Two-electron density-matrix bounds for HBOH with B–O at 2.3 Å, (7e, 7o)

The model geometry is planar Cs, with these bond lengths in Å: B–O 1.33; B–H1 1.22; O–H2 0.97. Angles: H1–B–O 126°, H2–O–B 116°. Dihedral: H1–B–O–H2 0°. From there B–O is set to 2.3 Å, the pieces moving rigidly. H is the Coulomb Hamiltonian of 7 electrons in the 7 natural orbitals of a ²A′ CASSCF/cc-pVDZ solution, with 4 inner orbitals (4 a′) kept full. This finite model is defined by its integrals in double precision, and its lower bounds say nothing about the continuum.

Orbitals (Cs labels; main atomic weights; outer means beyond the valence shells):
1 (a″): O 2pπ
2 (a′): σ(O–H2); O 2p 65%, H2 1s 30%
3 (a′): σ(B–O); O 2p 64%, B 2p 22%
4 (a′): on B; B 2p 60%, B 2s 31%
5 (a′): σ*(B–O); B 2p 57%, O 2p 26%
6 (a′): σ*(O–H2); H2 1s 58%, O 2p 23%, non-valence 11%
7 (a″): outer O p

The determinant Φ with occupations |2221000⟩ and unpaired spins up lies at −100.4914 hartree. E is H's lowest doublet eigenvalue, in millihartree (mEh) from there, and −E will be called the correlation energy. How closely does each positivity condition bound E, and what does it forbid?

Energy bounds are rounded outwards (lower ones down, upper ones up). The gaps and percentages that follow come from the printed numbers, and are rounded down where marked ≥.

⟨H⟩ is linear in the one- and two-electron density matrices (the moments), so its minimum under conditions that every state obeys is a lower bound, here certified in interval arithmetic. The minimizing moments are called the optimum. With annihilators a, occupations n = a†a and their total N, ⟨B†B⟩ ≥ 0 for any linear combination B of monomials aa (D), a†a† (Q) or a†a (G). For aaa (T1) or a†aa (T2), the three-electron terms cancel in ⟨B†B + BB†⟩ ≥ 0. With S_z = S = 1/2, the sum rules are ⟨X(N↑ − 4)⟩ = ⟨X(N↓ − 3)⟩ = ⟨XS₊⟩ = 0 for X = 1 or a†a. They fix 6 ↑↑, 12 ↑↓ and 3 ↓↓ electron pairs, and 3, 12 and 6 hole pairs. The 923 distinct moments fill blocks of these sizes.
operators | A′ | A″
D, Q, ΔS_z = 0 | 29 | 20
D, Q, ΔS_z = ±1 | 11 | 10
G, ΔS_z = 0 | 58 | 40
G, ΔS_z = ±1 | 29 | 20
T1, ΔS_z = ±1/2 | 75 | 72
T1, ΔS_z = ±3/2 | 15 | 20
T2, ΔS_z = ±1/2 | 260 | 230
T2, ΔS_z = ±3/2 | 75 | 72

H couples Φ by V = 170 mEh to a function with occupations |2201200⟩ that lies Δ = 709 above it, so those two alone reach about Δ/2 − √(V² + Δ²/4) = −39. Full CI (404 ²A′ functions) gives a state Ψ with the leading weights |2221000⟩ 0.916, |2201200⟩ 0.038, |2202100⟩ 0.0096, |2021020⟩ 0.0075, |1211101⟩ 0.0059, |1121011⟩ 0.0048 and occupations 1.978, 1.973, 1.885, 1.006, 0.110, 0.028, 0.021. Ψ proves E ≤ −123.031 and is numerically exact, so a lower bound's gap to that is its own slack. Among cheaper upper bounds, CISD (89 functions) gives −115.8, CISDT (239 functions) gives −116.3 and CISDTQ (361 functions) gives −122.922, with excitations counted by orbital occupations.

In the ladder, Pauli caps each spin orbital at one electron. An eigenvalue is the least value of a condition's mean square over B with coefficients of norm 1, and the last column has those below −10⁻⁵ of the next two conditions, at each optimum.
conditions | E ≥ | gap | gap over −E | seconds | eigenvalues
D | −3446 | 3322.969 | 2701% | 0.4 | Q −2.5, G −8.9
D+Pauli | −2665 | 2541.969 | 2066% | 0.4 | Q −1.0, G −4.7
DQ | −790 | 666.969 | 542% | 0.4 | G −1.3, T1 −0.38
DG | −133.34 | 10.309 | 8.4% | 0.7 | Q −0.043, T1 −0.040
DQG | −128.85 | 5.819 | 4.7% | 0.7 | T1 −0.0051, T2 −0.0081
DQG+T1 | −125.67 | 2.639 | 2.1% | 1.4 | T2 −0.0038
DQG+T2 | −123.388 | 0.357 | 0.29% | 7.8 | T1 −0.00004
DQG+T1+T2 | −123.381 | 0.350 | 0.28% | 10 | –

D alone lets orbital 4 [on B] hold 2.85 electrons, and Pauli closes 24% of the D gap.

The D+Pauli optimum violates Q, for example on orbital 4 [on B]. For B = a†₄↑a†₄↓, B†B = (1−n₄↑)(1−n₄↓) = 1 − n₄↑ − n₄↓ + n₄↑n₄↓ has the mean 0.006 in Ψ, but −0.813 in that optimum. In all, Q closes 74% of the D+Pauli gap. Imposing this inequality alone gives E ≥ −2473, or 10% of the gain from Q.

The DQ optimum violates G, for example on orbitals 2 [σ(O–H2)], 4 [on B], 5 [σ*(B–O)] and 6 [σ*(O–H2)]. Take B₁ = a†₂↑a₄↓ and B₂ = a†₆↑a₅↓.
rounded mean of | Ψ | DQ
B₁†B₁ = (1−n₂↑)n₄↓ = n₄↓ − n₂↑n₄↓ | 0.000 | 0.008
B₂†B₂ = n₅↓(1−n₆↑) = n₅↓ − n₅↓n₆↑ | 0.046 | −0.035
B₁†B₂ = a†₄↓a₂↑a†₆↑a₅↓ = a†₄↓a†₆↑a₅↓a₂↑ | 0.001 | −0.157
The last column's −0.035 for B₂ is already impossible, and the cross term makes it worse. For B = B₁ + B₂, ⟨B†B⟩ = 0.008 − 0.035 − 2×0.157 = −0.341, against 0.048 in Ψ. In all, G closes 99.1% of the DQ gap. Imposing this 2×2 block alone gives E ≥ −787, or 0.5% of the gain from G. All of G on these 4 orbitals gives E ≥ −756, or 5.1% of that gain.

The DG optimum violates Q, for example on orbitals 3 [σ(B–O)] and 5 [σ*(B–O)]. For B = a†₃↑a†₅↑, B†B = (1−n₃↑)(1−n₅↑) = 1 − n₃↑ − n₅↑ + n₃↑n₅↑ has the mean 0.001 in Ψ, but −0.004 in that optimum. In all, Q closes 44% of the DG gap. Imposing this inequality alone gives E ≥ −132.90, or 9.8% of the gain from Q. All of Q on these 2 orbitals gives E ≥ −132.90, or 9.8% of that gain.

The DQG optimum violates T1, for example on orbitals 2 [σ(O–H2)], 3 [σ(B–O)], 5 [σ*(B–O)] and 6 [σ*(O–H2)]. Take B₁ = a₅↓a₂↓a₂↑ and B₂ = a₆↓a₃↑a₂↓ (braces are anticommutators).
rounded mean of | Ψ | DQG
{B₁†, B₁} = n₂↑n₂↓n₅↓ + (1−n₂↑)(1−n₂↓)(1−n₅↓) = 1 − n₂↑ − n₂↓ − n₅↓ + n₂↑n₂↓ + n₂↑n₅↓ + n₂↓n₅↓ | 0.0534 | 0.0569
{B₂†, B₂} = n₂↓n₃↑n₆↓ + (1−n₂↓)(1−n₃↑)(1−n₆↓) | 0.0010 | −0.0003
{B₁†, B₂} = −[n₂↓ + (1−n₂↓)]a†₂↑a†₅↓a₆↓a₃↑ = −a†₂↑a†₅↓a₆↓a₃↑ | −0.0049 | −0.0079
The last column's −0.0003 for B₂ is already impossible, and the cross term makes it worse. For B = B₁ + 5B₂, ⟨B†B + BB†⟩ = 0.0569 − 25×0.0003 − 10×0.0079 = −0.0296, against 0.0294 in Ψ. In all, T1 closes 55% of the DQG gap. Imposing this 2×2 block alone gives E ≥ −128.82, or 0.9% of the gain from T1. All of T1 on these 4 orbitals gives E ≥ −128.03, or 26% of that gain.

The DQG optimum violates T2, for example on orbitals 2 [σ(O–H2)], 3 [σ(B–O)], 5 [σ*(B–O)] and 6 [σ*(O–H2)]. Take B₁ = a†₆↓a₆↑a₃↓ and B₂ = a†₅↑a₆↑a₂↑.
rounded mean of | Ψ | DQG
{B₁†, B₁} = n₃↓n₆↑(1−n₆↓) + (1−n₃↓)(1−n₆↑)n₆↓ = n₆↓ + n₃↓n₆↑ − n₃↓n₆↓ − n₆↑n₆↓ | 0.0044 | 0.0023
{B₂†, B₂} = n₂↑(1−n₅↑)n₆↑ + (1−n₂↑)n₅↑(1−n₆↑) | 0.0012 | −0.0004
{B₁†, B₂} = −[n₆↑ + (1−n₆↑)]a†₃↓a†₅↑a₆↓a₂↑ = −a†₃↓a†₅↑a₆↓a₂↑ | 0.0003 | 0.0024
The last column's −0.0004 for B₂ is already impossible, and the cross term makes it worse. For B = B₁ − B₂, ⟨B†B + BB†⟩ = 0.0023 − 0.0004 − 2×0.0024 = −0.0029, against 0.0050 in Ψ. In all, T2 closes 94% of the DQG gap. Imposing this 2×2 block alone gives E ≥ −128.82, or 0.5% of the gain from T2. All of T2 on these 4 orbitals gives E ≥ −127.68, or 21% of that gain.

The DQG+T1 optimum violates T2, for example on orbitals 1 [O 2pπ], 2 [σ(O–H2)], 3 [σ(B–O)] and 7 [outer O p]. Take B₁ = a†₂↑a₂↓a₁↓, B₂ = a†₃↑a₃↓a₁↓ and B₃ = a†₇↑a₇↓a₁↓.
rounded mean of | Ψ | DQG+T1
{B₁†, B₁} = n₁↓(1−n₂↑)n₂↓ + (1−n₁↓)n₂↑(1−n₂↓) = n₂↑ − n₁↓n₂↑ + n₁↓n₂↓ − n₂↑n₂↓ | 0.00408 | 0.00410
{B₂†, B₂} = n₁↓(1−n₃↑)n₃↓ + (1−n₁↓)n₃↑(1−n₃↓) | 0.00439 | 0.00389
{B₃†, B₃} = n₁↓(1−n₇↑)n₇↓ + (1−n₁↓)n₇↑(1−n₇↓) | 0.00070 | 0.00060
{B₁†, B₂} = [n₁↓ + (1−n₁↓)]a†₂↓a†₃↑a₃↓a₂↑ = a†₂↓a†₃↑a₃↓a₂↑ | −0.00134 | −0.00190
{B₁†, B₃} = [n₁↓ + (1−n₁↓)]a†₂↓a†₇↑a₇↓a₂↑ = a†₂↓a†₇↑a₇↓a₂↑ | 0.00068 | 0.00085
{B₂†, B₃} = [n₁↓ + (1−n₁↓)]a†₃↓a†₇↑a₇↓a₃↑ = a†₃↓a†₇↑a₇↓a₃↑ | 0.00089 | 0.00115
For B = B₁ + B₂ − 2B₃, the last column gives ⟨B†B + BB†⟩ = 0.00410 + 0.00389 + 4×0.00060 − 2×0.00190 − 4×0.00085 − 4×0.00115 = −0.00141, against 0.00231 in Ψ. In all, T2 closes 87% of the DQG+T1 gap. Imposing this 3×3 block alone gives E ≥ −125.63, or 1.7% of the gain from T2. All of T2 on these 4 orbitals gives E ≥ −125.63, or 1.7% of that gain.

The optima's moments, here and above, are uncertified. In this selection, n with no arrow counts both spins, and S is an orbital's spin.
rounded mean of | Ψ | DQG+T1+T2 | DQG+T1 | DQG | DQ
n₁ | 1.978 | 1.978 | 1.975 | 1.973 | 1.496
n₂ | 1.973 | 1.972 | 1.971 | 1.969 | 1.641
n₃ | 1.885 | 1.885 | 1.883 | 1.878 | 1.586
n₄ | 1.006 | 1.006 | 1.007 | 1.008 | 1.010
n₅ | 0.110 | 0.110 | 0.114 | 0.119 | 0.620
n₆ | 0.028 | 0.028 | 0.029 | 0.030 | 0.426
n₇ | 0.021 | 0.021 | 0.022 | 0.023 | 0.221
a†₅↑a†₅↓a₃↓a₃↑ | −0.190 | −0.190 | −0.191 | −0.197 | −0.246
a†₆↑a†₆↓a₂↓a₂↑ | −0.090 | −0.091 | −0.092 | −0.100 | −0.166
a†₇↑a†₇↓a₁↓a₁↑ | −0.061 | −0.062 | −0.065 | −0.068 | −0.207
S₁·S₇ | −0.008 | −0.008 | −0.009 | −0.009 | −0.003
S₂·S₆ | −0.006 | −0.006 | −0.007 | −0.006 | 0.023

So −123.381 ≤ E ≤ −123.031. CISD provably holds at least 115.8/128.85 ≥ 89.8% of the correlation energy by DQG, and 115.8/123.381 ≥ 93.8% by DQG+T1+T2.